Sums of squares for a spin-½ chain with XZX and XX terms

Each site n ∈ ℤ has a spin ½, with Pauli matrices Xₙ, Yₙ, Zₙ, and

H = Σₙ [−XₙZₙ₊₁Xₙ₊₂ + 2 XₙXₙ₊₁].

Bound the ground-state energy per site, e, by writing H as a constant plus squares.

Bounds are rounded outwards (lower ones down, upper ones up), but values after ≈ are rounded to the nearest. Gaps come from the printed numbers, unless stated otherwise.

Term by term, e ≥ −3. Anticommuting terms do better: (−X₁Z₂X₃ + 2X₁X₂)² = 5, so e ≥ −√5 ≥ −2.237.

A square A†A has a nonnegative mean, and a Pauli string's lies in [−1, 1]. Write ≃ for equality once summed over translates.
A = 7 + 7X₂X₃ − 2iY₂X₃ + 2iY₃X₄ − 3X₁Z₂X₃ has A†A = 115 + 28Z₂ + 12X₁X₂ + 98X₂X₃ − 42X₁Z₂X₃ − 28X₂Z₃X₄ + 12X₁Z₂Z₃X₄ ≃ 115 + 28Z₁ + 110X₁X₂ − 70X₁Z₂X₃ + 12X₁Z₂Z₃X₄.
B = 9 − 2Z₁ + 8X₁X₂ − 3X₁Z₂X₃ + iY₂Z₃X₄ has B†B = 159 − 36Z₁ + 144X₁X₂ − 54X₁Z₂X₃ − 16X₁Z₂Z₃X₄.
The summand of H is then ≃ (1/112) A†A + (1/144) B†B − 179/84 + (1/56) X₁X₂ + (1/252) X₁Z₂Z₃X₄, so e ≥ −179/84 − 1/56 − 1/252 = −155/72 ≈ −2.1528.

A better choice:
C = 12 + 3iX₁Y₂ + Y₁Y₂ + 12X₂X₃ − 3X₂Z₃X₄ has C†C = 307 + 6Z₁ + 24Y₁Y₂ + 288X₂X₃ − 72X₁Z₂X₃ − 72X₂Z₃X₄ + 18X₁Z₂Z₃X₄ ≃ 307 + 6Z₁ + 288X₁X₂ + 24Y₁Y₂ − 144X₁Z₂X₃ + 18X₁Z₂Z₃X₄.
D = 11 − 4Z₂ − 2iX₁Y₂ + 8X₂X₃ − 5iX₂Y₃ − 8X₂Z₃X₄ has D†D = 294 − 88Z₂ + 80Z₃ + 16X₁X₂ + 176X₂X₃ − 40Y₂Y₃ + 80X₃X₄ + 32X₁Z₂X₃ − 176X₂Z₃X₄ − 32X₁Z₂Z₃X₄ ≃ 294 − 8Z₁ + 272X₁X₂ − 40Y₁Y₂ − 144X₁Z₂X₃ − 32X₁Z₂Z₃X₄.
E = 5 + iX₁Y₂ + 5X₂X₃ − X₂Z₃X₄ has E†E = 52 + 50X₂X₃ − 10X₁Z₂X₃ − 10X₂Z₃X₄ + 2X₁Z₂Z₃X₄ ≃ 52 + 50X₁X₂ − 20X₁Z₂X₃ + 2X₁Z₂Z₃X₄.
The summand of H is then ≃ 0.00413 C†C + 0.00248 D†D + 0.0025 E†E − 2.12703 − 0.00494 Z₁ + 0.011 X₁X₂ + 0.00008 Y₁Y₂ + 0.00184 X₁Z₂X₃ + 0.00002 X₁Z₂Z₃X₄, so e ≥ −2.14491, after subtracting the sizes of the leftover strings.

Matrix-product states of bond dimension χ give e ≤ −2.12708 (χ = 2 to 32). From its unrounded means, the best has ⟨C†C⟩ = 0.65, ⟨D†D⟩ = 3.1 and ⟨E†E⟩ = 0.18. With their weights these contribute 0.0027 + 0.0077 + 0.0005 = 0.0109 to its excess of about 0.0178 over −2.14491, and the leftover strings the rest. The best product state found has −2.11261, which puts the correlation energy at about 0.01447. Gaps to −2.12708 below are fractions of that.

A semidefinite program finds the best squares built from all strings, of limited length, in a window of sites, with leftover terms of H bounded by their size:

most factors | most sites spanned | window | strings | e ≥ | gap | time
1 | 1 | 4 | 13 | −3 | 60× | 0.01 s
1 | 1 | 12 | 37 | −3 | 60× | 0.02 s
2 | 2 | 4 | 40 | −2.1358 | 60% | 0.02 s
2 | 2 | 10 | 112 | −2.1298 | 19% | 0.09 s
2 | 3 | 6 | 100 | −2.1288 | 12% | 0.07 s
3 | 3 | 4 | 112 | −2.1358 | 60% | 0.07 s
3 | 3 | 6 | 208 | −2.1283 | 8.4% | 0.5 s
2 | 3 | 10 | 184 | −2.12808 | 6.9% | 0.5 s
3 | 3 | 8 | 304 | −2.12730 | 1.5% | 4 s
3 | 4 | 6 | 397 | −2.1283 | 8.4% | 3 s

So −2.12730 ≤ e ≤ −2.12708. The lower bound comes from the row (3, 3, 8), by a separate certificate that is not printed. The row (2, 3, 10) falls from −2.12808 to −2.1287 when the squares may not use XₙYₙ₊₁ anywhere, −2.1287 without YₙXₙ₊₁, −2.1285 without YₙYₙ₊₁, −2.1284 without XₙXₙ₊₁, −2.1284 without XₙXₙ₊₂ and −2.1283 without ZₙZₙ₊₁. Dropping the identity or Xₙ alone widens its unrounded gap by under 3%. Other strings, which it uses no more than these, were not tested.

uncertified mean | best row's optimum | trial state
XₙZₙ₊₁Xₙ₊₂ | 0.260 | 0.259
XₙXₙ₊₁ | −0.934 | −0.934
Zₙ | 0.225 | 0.225
YₙYₙ₊₁ | −0.084 | −0.083
XₙZₙ₊₁Zₙ₊₂Xₙ₊₃ | 0.037 | 0.033